Delsarte–Yudin and Cohn–Woo three-point bounds for 76 particles on the sphere S⁹ with the Riesz repulsion 1/r⁵

N = 76 classical particles lie on the unit sphere in ℝ¹⁰, and r is the chord between two. The energy E sums 1/r⁵ over all 2850 pairs, and E₀ is its minimum.

Bounds are rounded outwards (lower ones down, upper ones up). The percentages that pairs and triples leave or close come from the printed bounds.

With t = x·y = 1 − r²/2, a pair has f(t) = 1/(2 − 2t)^(5/2). The zonal polynomials of S⁹ are P₁ = t, P₂ = (10t² − 1)/9, P₃ = (4t³ − t)/3, P₄ = (56t⁴ − 24t² + 1)/33, P₅ = (224t⁵ − 140t³ + 15t)/99, … By the addition theorem, each structure factor S_k = 1 + (1/38) Σ_pairs P_k(t) is a sum of squares. For h = Σ c_k P_k,
E = 2888 c₀ − 38 h(1) + Σ_pairs (f − h) + 38 Σ_(k≥1) c_k S_k,
so E₀ ≥ 2888 c₀ − 38 h(1) if h ≤ f and c₁, c₂, … ≥ 0.

Where should h touch f? The uniform moments are ⟨t^j⟩ = 0, 1/10, 0, 1/40, 0, … If S₁ to S_m vanished, a particle's 75 partners would have Σ t^j = 76⟨t^j⟩ − 1 = −1, 33/5, −1, 9/10, −1, … up to j = m. Rule m, the Gauss or Radau quadrature for these sums, puts w partners at each root t of a polynomial. As f's derivatives are nonnegative, its Hermite interpolant there is an h ≤ f. Each has c_k ≥ 0, and proves E₀ ≥ 38 Σ w f. The last column is the rule's own 1 + Σ w P_(m+1)(t), which no real configuration can make negative. All entries are calculated from the unrounded t and w.
m | polynomial | t (w) | f(t) | lower bound | S_(m+1)
1 | 75t + 1 | −0.013 (75) | 0.1710 | 487 | −7.3
2 | (t + 1)(185t − 14) | −1 (6.21), 0.076 (68.79) | 0.03125, 0.2152 | 569 | −6.9
3 | 325t² + 45t − 28 | −0.371 (30.55), 0.232 (44.45) | 0.08035, 0.3424 | 671.5 | −0.33
4 | (t + 1)(168t² + 17t − 14) | −1 (0.31), −0.344 (32.09), 0.242 (42.61) | 0.03125, 0.08447, 0.3539 | 676.44 | 1.3
At m = 5, 44t³ + 180t² + 19t − 15 has a root outside (−1, 1). Rule 4 has S₆ = 2.2, S₇ = 0.33, S₈ = 0.91, S₉ = 0.86, S₁₀ = 1.4, and nothing negative up to k = 18, so by duality those degrees add nothing.

For an explicit h of degree 4, round the nodes to −1, −0.35, −0.35, 0.25, 0.25 (doubled where h is tangent). Calculated unrounded and shown to 5 decimals, f's divided differences are
order 0: 0.03125, 0.08348, 0.08348, 0.36289, 0.36289
order 1: 0.08036, 0.1546, 0.46568, 1.20962
order 2: 0.11421, 0.51847, 1.23991
order 3: 0.3234, 1.20241
order 4: 0.70321
h = 0.03125 + 0.08036(t + 1) + 0.11421(t + 1)(t + 0.35) + 0.3234(t + 1)(t + 0.35)² + 0.70321(t + 1)(t + 0.35)²(t − 0.25)
= 0.16966 + 0.44209t + 0.94352t² + 1.34305t³ + 0.70321t⁴
= 0.28159 + 0.77785 P₁ + 1.12041 P₂ + 1.00729 P₃ + 0.41439 P₄.
Here f − h = (t + 1)(t + 0.35)²(t − 0.25)² f⁽⁵⁾(ξ)/120 ≥ 0, h(1) = 3.60153 and E₀ ≥ 676.3.

Could real particles follow rule 4? Call its shells A, B, C. The polynomials ℓ_a = Σ ℓ_ak P_k that are 1 on shell a and 0 on the others are 0.0204 + 0.1241 P₁ + 1.1036 P₂, 0.3704 − 1.9691 P₁ − 2.3394 P₂, 0.6092 + 1.845 P₁ + 1.2358 P₂. Sums of their products would be uniform averages, so a pair in shell c, at t, would carry 76 Σ ℓ_ak ℓ_bk P_k(t)/n_k − ℓ_a(1)δ_bc − ℓ_b(1)δ_ac triangles with the other sides a and b, where n_k = 1, 10, 54 counts harmonics. The table uses the unrounded t and ℓ, and takes each triangle on one of its sides.
ab on c | Gram determinant | count
AA on A | −4 | −0.867
AB on A | −1.805 | 2.737
AC on A | −0.574 | −2.564
BB on A | −0.472 | −11.34
BC on A | −0.01 | 40.689
CC on A | −0.235 | 4.485
BB on B | 0.564 | 8.329
BC on B | 0.762 | 22.864
CC on B | 0.724 | 19.358
CC on C | 0.852 | 27
The count is negative for AA on A, AC on A and BB on A. The count is positive, although a negative determinant forbids the triangle, for AB on A, BC on A and CC on A.

For three distinct particles x, y, z let u = x·y, v = x·z, p = y·z − uv and q = (1 − u²)(1 − v²). The zonal polynomials of the azimuths about x become Q₀ = 1, Q₁ = p, Q₂ = (9p² − q)/8, Q₃ = (11p³ − 3pq)/8, Q₄ = (143p⁴ − 66p²q + 3q²)/80, Q₅ = (39p⁵ − 26p³q + 3pq²)/16, … Averaged over triples, M_k[i, j] = 74⟨u^i v^j Q_k⟩ + ⟨u^(i+j) (1 − u²)^k⟩ is positive semidefinite, by the same addition theorem, and the Gram determinant requires q ≥ p². A semidefinite program adds this up to total degree D, and interval arithmetic verifies its bound.
D | moments | nearest shells t (w) with w > 0.06, uncertified | lower bound | seconds
8 | 40 | −1 (0.3), −0.77 (0.2), −0.34 (32), 0.24 (42.5), 0.49 (0.1) | 677.08 | 0.3
10 | 66 | −1 (0.1), −0.82 (0.5), −0.36 (22.4), −0.26 (10.1), 0.25 (41.9) | 677.91 | 1.7
12 | 101 | …, −0.89 (0.1), −0.51 (5.8), −0.3 (27.1), 0.03 (1.3), 0.25 (40.6) | 678.62 | 3.9
14 | 146 | …, −0.56 (2.7), −0.34 (25.7), −0.16 (4.9), 0.16 (5.8), 0.26 (35.6) | 679.03 | 9.5
16 | 203 | …, −0.43 (8.8), −0.28 (22.4), 0.001 (1.3), 0.23 (30), 0.29 (11) | 679.13 | 29

The best of 1000 numerical descents has, numerically, 11 kinds of site, with t from −0.656 to 0.451. Its verified energy gives 679.13 ≤ E₀ ≤ 682.86. Random positions average 1072.4, so the correlation energy (the amount that the upper bound saves) is 389.5. Pairs alone leave 1.6% of the correlation energy. Triples close 10.0% of that at D = 8, 22.9% at D = 10, 34.0% at D = 12, 40.3% at D = 14 and 41.9% at D = 16, leaving 0.96%.

At D = 12 the gain over pairs (uncertified) falls to 34% without M₁, 51% without M₂ and 30% without M₃. It stays above 95% without any one of q ≥ p², M₀, M₄ and M₅. These tests don't cover the other constraints. At D = 16, S₁ to S₆ are 0, 0.00031, 0, 0.033, 1.4, 1.9 in the relaxed optimum (where 0 means under 10⁻⁴) and 8.1×10⁻⁶, 0.0025, 0.0096, 0.078, 1.5, 1.5 in the trial. On the trial, the certificate's slack comes from M₃ (32%), penalized triangles (25%), M₂ (20%), M₄ (12%), M₀ (6%) and smaller terms (5%). No pair's slack can exceed the gap, so interval bounds on it show that a ground state has every r ≥ 0.51.